Zero-range trimers of two identical ⁸⁸Sr bosons and one ²³Na atom

Two identical ⁸⁸Sr bosons and one ²³Na atom are at rest in the continuum, with orbital angular momentum L = 0. Units are such that ħ²/2m = 23/88 and 1. The ⁸⁸Sr–²³Na and ⁸⁸Sr–⁸⁸Sr pairs have zero-range s-wave forces, which act only while the third particle's wave number q is below Λ = 1. The scattering length is a₁ = −50, −200, −1000, ∞, 1000, 100 or 10 for the first, with a₂ = ∞. Enclose the trimers' energies E = −B.

Bounds and ranges are rounded outwards (lower ends down, upper ends up), with λ and each entry of Schur's maximum rounded up. Percentage excesses and successive ratios come from the printed bounds.

Counting levels. Below the dimer threshold, the number of levels under −B equals the number of eigenvalues above 1 of the Skorniakov–Ter-Martirosian kernel K(q, q′) on 0 < q < Λ (Birman–Schwinger). With k = ħ²/2m, a pair ij and its spectator l have kinetic energy κp² + νq², where κ = kᵢ + kⱼ and ν = kₗ + kᵢkⱼ/κ, and d(q) is the pair's inverse scattering amplitude. Passing a particle k from a pair κ to a pair κ′ contributes w/(π sin φ) times the Legendre function Q₀(z) = artanh(1/z), where sin φ = k/√(κκ′) and w counts the exchanges:
⁸⁸Sr–²³Na has κ = 111/88 and ν ≈ 0.4686, so d₁(q) = √(0.3715q² + (88/111)B) − 1/a₁;
⁸⁸Sr–⁸⁸Sr has κ = 23/44 and ν = 199/176, so d₂(q) = √((199/92)q² + (44/23)B) − 1/a₂;
w = 1 and sin φ ≈ 0.7928 give K₁₁ ≈ 0.4015 Q₀[((111/88)q² + (111/88)q′² + B)/(2qq′)]/√(d₁(q) d₁(q′));
w = √2 and sin φ ≈ 0.3219 give K₁₂ ≈ 1.399 Q₀[((23/44)q² + (111/88)q′² + B)/((23/44)qq′)]/√(d₁(q) d₂(q′)).
K is symmetric, and its other blocks vanish. These decimals are rounded, and everything is calculated from the unrounded κ, ν and sin φ.

Scale invariance. At B = 1/a = 0 and without the cut-off, each block multiplies q^(is − 1/2) by 2w sinh(φs)/[s sin 2φ cosh(πs/2)], with q measured in units of √κ. At s = 0 these form the matrix [1.8944, 1.5208; 1.5208, 0], whose top eigenvalue is at most λ = 2.739. It falls to 1 at s₀ ∈ [1.13270, 1.13271], so when every a is infinite there is an Efimov tower, with energy ratios tending to exp(2π/s₀) ≈ 256.5. Since Q₀ is positive and falls as B grows, Schur's test rules out levels below −B if d(q) ≥ λq√(ν/κ) for all q < Λ. Take a₁ = 100, where the threshold is at B ≈ 0.0001261. The worst q is Λ, so B ≤ max of κ(λΛ√(ν/κ) + 1/a)² − νΛ², that is of 3.09 and 7.36.

Sharper tests. A trace of K² or K⁴ below 1 also excludes levels. For two-sided bounds, K is interpolated at n Gauss points on each of about 7 panels (more at shallower depths). Analyticity bounds the error in the Hilbert–Schmidt norm by a δ ∝ 3⁻ⁿ, and no eigenvalue moves by more. For the lowest level:
test | B ≥ | B ≤ | its excess over the best lower bound | time
Schur's test | – | 7.36 | 15587% | <0.01 s
tr K² < 1 | – | 0.0564 | 20% | 0.08 s
tr K⁴ < 1 | – | 0.047274 | 0.76% | 0.07 s
n = 7, δ ≈ 0.052 | 0.037 | 0.059 | 26% | 0.08 s
n = 10, δ ≈ 0.0019 | 0.0465 | 0.0474 | 1.0% | 0.1 s
n = 14, δ ≈ 2.4×10⁻⁵ | 0.046913 | 0.046923 | 0.011% | 0.1 s
n = 19, δ ≈ 9.7×10⁻⁸ | 0.04691801 | 0.04691814 | 0.00028% | 0.2 s
At that level K's largest eigenvalues in size are about 1.000, −0.298, 0.181, 0.039 and −0.039; all but the 1 are slack in the traces. The leading eigenvector is 77% ⁸⁸Sr–²³Na and 23% ⁸⁸Sr–⁸⁸Sr. As the depth below threshold shrinks, the three highest eigenvalues rise (uncertified; the trace runs over all, unrounded):
depth | first | second | third | tr K²
5 | 0.0290 | 0.00011 | 9.1×10⁻⁷ | 0.0009117
0.5 | 0.3124 | 0.0160 | 0.00134 | 0.1068
0.05 | 0.9802 | 0.1736 | 0.0365 | 1.079
0.005 | 1.584 | 0.5115 | 0.1650 | 3.033
0.0005 | 2.049 | 0.9306 | 0.3864 | 5.639
5×10⁻⁶ | 3.097 | 1.699 | 0.8541 | 13.99
5×10⁻⁸ | 3.747 | 1.894 | 0.9806 | 19.45

The spectrum, with n = 19 (14 for the last column) and up to five levels. Depths are measured from the threshold.
a₁ | threshold B | depths of the levels | any other is shallower than
−50 | 0 | [0.03673, 0.03674] | 5×10⁻¹⁰
−200 | 0 | [0.04166, 0.04167]; [6.852×10⁻⁵, 6.854×10⁻⁵] | 5×10⁻¹⁰
−1000 | 0 | [0.04303, 0.04304]; [0.0001403, 0.0001404] | 5×10⁻¹⁰
∞ | 0 | [0.043380, 0.043381]; [0.00016228, 0.00016229]; [6.3262×10⁻⁷, 6.3265×10⁻⁷]; [2.4665×10⁻⁹, 2.4667×10⁻⁹] | 5×10⁻¹⁰
1000 | 1.261×10⁻⁶ | [0.04372, 0.04373]; [0.0001846, 0.0001847]; [1.685×10⁻⁶, 1.686×10⁻⁶] | 5×10⁻¹⁰
100 | 0.0001261 | [0.04679, 0.04680]; [0.0003491, 0.0003493] | 1×10⁻⁸
10 | 0.01261 | [0.07294, 0.07295]; [0.0002176, 0.0002177] | 1×10⁻⁶
At a = ∞ successive ratios lie in [267.2, 267.4], [256.5, 256.6] and [256.4, 256.5], against the limit of about 256.5.